Building a superpotential for a potential that changes its power, one function at a time

In the continuum in three dimensions, H = −∇² + V(r) (ħ = 1, mass ½), with V(r) = 4(1 + r²)^(3/2). Bound the lowest level E with ℓ = 0 and with ℓ = 1 by factorizing H. Errors are relative to the kinetic energy.

Bounds are rounded outwards (lower ones down, upper ones up). Errors come from the printed numbers, unless stated otherwise.

For ℓ = 0 and any φ(r), let A = d/dr − 1/r + φ. On reduced radial functions H = A†A + L, where L = V + φ′ + 2φ/r − φ², so E ≥ inf L (Barta), as A†A ≥ 0. If the solution of Au = 0 has a finite norm and energy, it gives the upper bound ⟨L⟩. Maximizing inf L is a convex problem. Of 33 candidate terms, each step adds the one that does best and can be rounded and proved in interval arithmetic, with near ties going to the shorter formula. A few of the others, picked by rank, are compared with it, using unrounded and uncertified optima. The tables give each step's bounds, L at a few radii, and the time to round and prove the lower bound. Errors are measured from the middle of the node count's interval.

1. Alone, r leaves an error of 5.3%. Using r/√(4 + r²) instead would make it 2.5 times as large, and using r/(4 + r²) instead would make it 3.9 times as large. With φ = 2.7r, L = 8.1 − 7.29r² + 4(1 + r²)^(3/2) ≥ 11.8, tightest at r ≈ 0.69. Here u = r exp(−1.35r²).
2. Adding r e^(−0.25r²) removes 99% of the error. That gain would be 98% as large with r/√(4 + r²), under 1% with e^(−r) and under 1% with a constant. With φ = 3.58r − 0.9046r e^(−0.25r²), L = 10.74 − 12.8164r² + 4(1 + r²)^(3/2) − 2.7138e^(−0.25r²) + 6.929236r²e^(−0.25r²) − 0.81830116r²e^(−0.5r²) ≥ 12.0234, tightest at r ≈ 0.50 and 1.1. Here u = r exp(−1.79r² − 1.8092e^(−0.25r²)).
3. Adding r e^(−4r²) removes 6.2% of the error. That gain would be 99% as large with r/(0.25 + r²), under 1% with e^(−r) and under 1% with a constant. With φ = 3.576r − 0.9r e^(−0.25r²) − 0.0014r e^(−4r²), L = 10.728 − 12.787776r² + 4(1 + r²)^(3/2) − 2.7e^(−0.25r²) + 6.8868r²e^(−0.25r²) − 0.81r²e^(−0.5r²) − 0.0042e^(−4r²) + 0.0212128r²e^(−4r²) − 0.00252r²e^(−4.25r²) − 0.00000196r²e^(−8r²) ≥ 12.0235, tightest at r ≈ 0.44 and 1.0.
4. Adding r/√(0.25 + r²) removes 49% of the error. That gain would be 85% as large with r/(4 + r²). With φ = 3.597r − 0.962r e^(−0.25r²) − 0.0223r e^(−4r²) + 0.03215r/√(0.25 + r²), φ′ = 3.597 + 0.481(r² − 2)e^(−0.25r²) + 0.0223(8r² − 1)e^(−4r²) + 0.0643/(1 + 4r²)^(3/2) and L ≥ 12.02424, tightest at r ≈ 0.39, 0.76 and 1.2.

A validated node count gives 12.02501057 < E < 12.02501058, with a kinetic energy near 4.27.
step | lower | error | upper | error | L(0.1) | L(0.38) | L(0.65) | L(0.96) | L(1) | time
1 | 11.8 | 5.3% | 12.045 | 0.47% | 12.09 | 11.94 | 11.81 | 12.04 | 12.12 | 7 ms
2 | 12.0234 | 0.038% | 12.0250169 | 0.00015% | 12.0259 | 12.0239 | 12.0239 | 12.0242 | 12.0240 | 40 ms
3 | 12.0235 | 0.035% | 12.0250187 | 0.00019% | 12.0238 | 12.0237 | 12.0239 | 12.0237 | 12.0236 | 90 ms
4 | 12.02424 | 0.018% | 12.0250130 | 0.000057% | 12.02955 | 12.02427 | 12.02441 | 12.02474 | 12.02481 | 0.1 s

Refitting without one term multiplies the final unrounded error by 370 (r), 30 (r e^(−0.25r²)), 1.9 (r e^(−4r²)) and 1.8 (r/√(0.25 + r²)). At step 4 the dual optimum (uncertified), the lowest-energy distribution that these terms can't rule out, puts probabilities 0.398, 0.468 and 0.134 at r ≈ 0.382, 0.765 and 1.21. Its ⟨r⟩ ≈ 0.672 and ⟨V⟩ ≈ 7.76 compare with the true 0.671 and 7.75.

For ℓ = 1, L = V + φ′ + 4φ/r − φ².

1. Alone, r leaves an error of 4.3%. Using r/√(4 + r²) instead would make it 2.7 times as large, and using r/(4 + r²) instead would make it 4.3 times as large. With φ = 2.9r, L = 14.5 − 8.41r² + 4(1 + r²)^(3/2) ≥ 17.4, tightest at r ≈ 0.98. Here u = r² exp(−1.45r²).
2. Adding r e^(−0.25r²) removes 98% of the error. That gain would be 97% as large with r/√(4 + r²). With φ = 3.6r − 0.8577r e^(−0.25r²), L = 18 − 12.96r² + 4(1 + r²)^(3/2) − 4.2885e^(−0.25r²) + 6.60429r²e^(−0.25r²) − 0.73564929r²e^(−0.5r²) ≥ 17.7099, tightest at r ≈ 0.42 and 1.1. Here u = r² exp(−1.8r² − 1.7154e^(−0.25r²)).
3. Adding r/(4 + r²) removes 40% of the error. That gain would be 97% as large with r e^(−r²). With φ = 3.57r − 1.07r e^(−0.25r²) + 0.9825r/(4 + r²), L = 17.85 − 12.7449r² + 4(1 + r²)^(3/2) + 4.9125/(4 + r²) − 7.01505r²/(4 + r²) − 2.93030625r²/(4 + r²)² − 5.35e^(−0.25r²) + 8.1748r²e^(−0.25r²) + 2.10255r²e^(−0.25r²)/(4 + r²) − 1.1449r²e^(−0.5r²) ≥ 17.7119, tightest at r ≈ 0.68 and 1.3.

A validated node count gives 17.7148678 < E < 17.7148679, with a kinetic energy near 7.40.
step | lower | error | upper | error | L(0.3) | L(0.59) | L(0.86) | L(1.2) | L(2) | time
1 | 17.4 | 4.3% | 17.728 | 0.18% | 18.30 | 17.83 | 17.46 | 17.64 | 25.58 | 10 ms
2 | 17.7099 | 0.067% | 17.714905 | 0.00050% | 17.7104 | 17.7107 | 17.7120 | 17.7106 | 18.624 | 40 ms
3 | 17.7119 | 0.040% | 17.714880 | 0.00016% | 17.7210 | 17.7125 | 17.7132 | 17.7126 | 18.343 | 80 ms

At step 3 the dual optimum (uncertified), the lowest-energy distribution that these terms can't rule out, puts probabilities 0.6778 and 0.3222 at r ≈ 0.7005 and 1.262. Its ⟨r⟩ ≈ 0.881 and ⟨V⟩ ≈ 10.3 compare with the true 0.877 and 10.3.

These factorizations alone put the excitation energy between 5.6868 and 5.6907.